Bottom of the lowest band, from local energies, in a base-centred orthorhombic lattice with space group C222

A particle in the infinite continuum has H = −∇² + V, where

V = 1.5 C₁ + 1.5 C₂ − 2 C₃
C₁ = cos z
C₂ = cos x cos y
C₃ = sin x sin y sin z

The coordinates are the phases bᵢ·r of the conventional cell's reciprocal basis, so ∇² = ∂x² + 1.5∂y² + 2∂z², with energies in units of ħ²b₁²/2m. Reciprocal vectors G = (h, j, l) have integer entries with h + j even, and |G|² = h² + 1.5j² + 2l². Bound the least energy E₀, which is measured from V's mean.

Bounds are rounded outwards (lower ones down, upper ones up). Percentages come from the printed numbers.

Term by term V ≥ −(1.5×1 + 1.5×1 + 2×1) = −5, and subdividing the cell proves V ≥ v = −3.01. To improve on E₀ ≥ −3.01, write H = (∇ + ∇S)†·(∇ + ∇S) + ε, with S real and periodic. Here ε = V + ∇²S − |∇S|² is the local energy of exp(−S). The first term is nonnegative and annihilates exp(−S), so min ε ≤ E₀ ≤ max ε (Barta).

Build S from C₁, C₂ and C₃. Each symmetrized wave C below has −∇²C = tC, so its coefficient in ∇Cᵢ·∇Cⱼ is that in CᵢCⱼ times (tᵢ + tⱼ − t)/2.

wave | t | size at most
C₁ | 2 | 1
C₂ | 2.5 | 1
C₃ | 4.5 | 1
C₄ = cos 2x | 4 | 1
C₅ = cos x cos y cos z | 4.5 | 1
C₆ = cos 2y | 6 | 1
C₇ = cos 2z | 8 | 1
C₈ = cos 2x cos 2y | 10 | 1
C₉ = sin x sin y sin 2z | 10.5 | 1
C₁₀ = sin 2x sin 2y sin z | 12 | 1
C₁₁ = cos 2x cos 2z | 12 | 1
C₁₂ = cos 2y cos 2z | 14 | 1
C₁₃ = cos 2x cos 2y cos 2z | 18 | 1

C₁² = 1/2 + (1/2) C₇, so |∇C₁|² = 1 − C₇
C₁C₂ = C₅, so ∇C₁·∇C₂ = 0
C₁C₃ = (1/2) C₉, so ∇C₁·∇C₃ = −C₉
C₂² = 1/4 + (1/4) C₄ + (1/4) C₆ + (1/4) C₈, so |∇C₂|² = 5/8 + (1/8) C₄ − (1/8) C₆ − (5/8) C₈
C₂C₃ = (1/4) C₁₀, so ∇C₂·∇C₃ = −(5/8) C₁₀
C₃² = 1/8 − (1/8) C₄ − (1/8) C₆ − (1/8) C₇ + (1/8) C₈ + (1/8) C₁₁ + (1/8) C₁₂ − (1/8) C₁₃, so |∇C₃|² = 9/16 − (5/16) C₄ − (3/16) C₆ − (1/16) C₇ − (1/16) C₈ − (3/16) C₁₁ − (5/16) C₁₂ + (9/16) C₁₃

For S = s₁C₁ + s₂C₂ + s₃C₃, ε has mean −s₁² − 0.625 s₂² − 0.5625 s₃², and its terms include C₁ times 1.5 − 2 s₁, C₂ times 1.5 − 2.5 s₂ and C₃ times −2 − 4.5 s₃.

The coefficients 0.75, 0.6 and −4/9 would make ∇²S cancel V. Tuned for a term-by-term estimate, S = 0.28 C₁ + 0.6 C₂ − 0.44 C₃ gives
ε = −0.4123 + 0.94 C₁ − 0.02 C₃ + 0.0155 C₄ + 0.0813 C₆ + 0.0905 C₇ + 0.2371 C₈ − 0.2464 C₉ − 0.33 C₁₀ + 0.0363 C₁₁ + 0.0605 C₁₂ − 0.1089 C₁₃.
The waves add up to at most 2.1665 in size, so E₀ ≥ −2.579.

Tuned for the true minimum, S = 0.45 C₁ + 0.47 C₂ − 0.31 C₃ gives
ε = −0.39461875 + 0.6 C₁ + 0.325 C₂ − 0.605 C₃ + 0.00241875 C₄ + 0.04563125 C₆ + 0.20850625 C₇ + 0.14406875 C₈ − 0.279 C₉ − 0.182125 C₁₀ + 0.01801875 C₁₁ + 0.03003125 C₁₂ − 0.05405625 C₁₃.
At (π/2, π/2, π/2), ε ≈ −1.010, and subdivision proves −1.085 ≤ ε ≤ 0.93 everywhere.

Since min ε is concave in S, it can be maximized numerically, and then proved by subdivision. The listed waves join S in order of their terms' sizes in the last ε above. The shortfall is measured from the upper end of −0.7603 ≤ E₀ ≤ −0.7602, which Ritz's method and a Schur complement give in 565 fully symmetric functions (the ground state is positive, so it has that symmetry).

waves in S | rounded coefficients of C₁, C₂, C₃ | E₀ ≥ | relative shortfall | time
C₁, C₂ and C₃ | 0.44, 0.46, −0.31 | −1.084 | 43% | 0.1 s
+ C₇, C₉ | 0.58, 0.46, −0.34 | −0.968 | 27% | 0.4 s
+ C₈, C₁₀, C₁₃ | 0.57, 0.53, −0.39 | −0.880 | 16% | 1.8 s
+ C₄, C₅, C₆, C₁₁, C₁₂ | 0.57, 0.54, −0.38 | −0.837 | 10% | 0.5 s
+ 13 more from the previous row's ε | 0.62, 0.56, −0.41 | −0.791 | 4.1% | 0.8 s

The dual of the first row minimizes the energy over densities subject only to the uncertainty relation ⟨−∇²⟩ ≥ ⟨C₁⟩²/⟨1 − C₇⟩ and those for other mixtures of C₁, C₂ and C₃. These means are uncertified:

mean of | relaxed density | ground state
C₁ | −0.57 | −0.52
C₂ | −0.37 | −0.26
C₃ | 0.11 | 0.08
−∇² | 0.54 | 0.57

Second-order perturbation theory gives −1.5²×(1/2)/2 − 1.5²×(1/4)/2.5 − 2²×(1/8)/4.5 ≈ −0.8986, which is provably too low, by about 18% of |E₀|.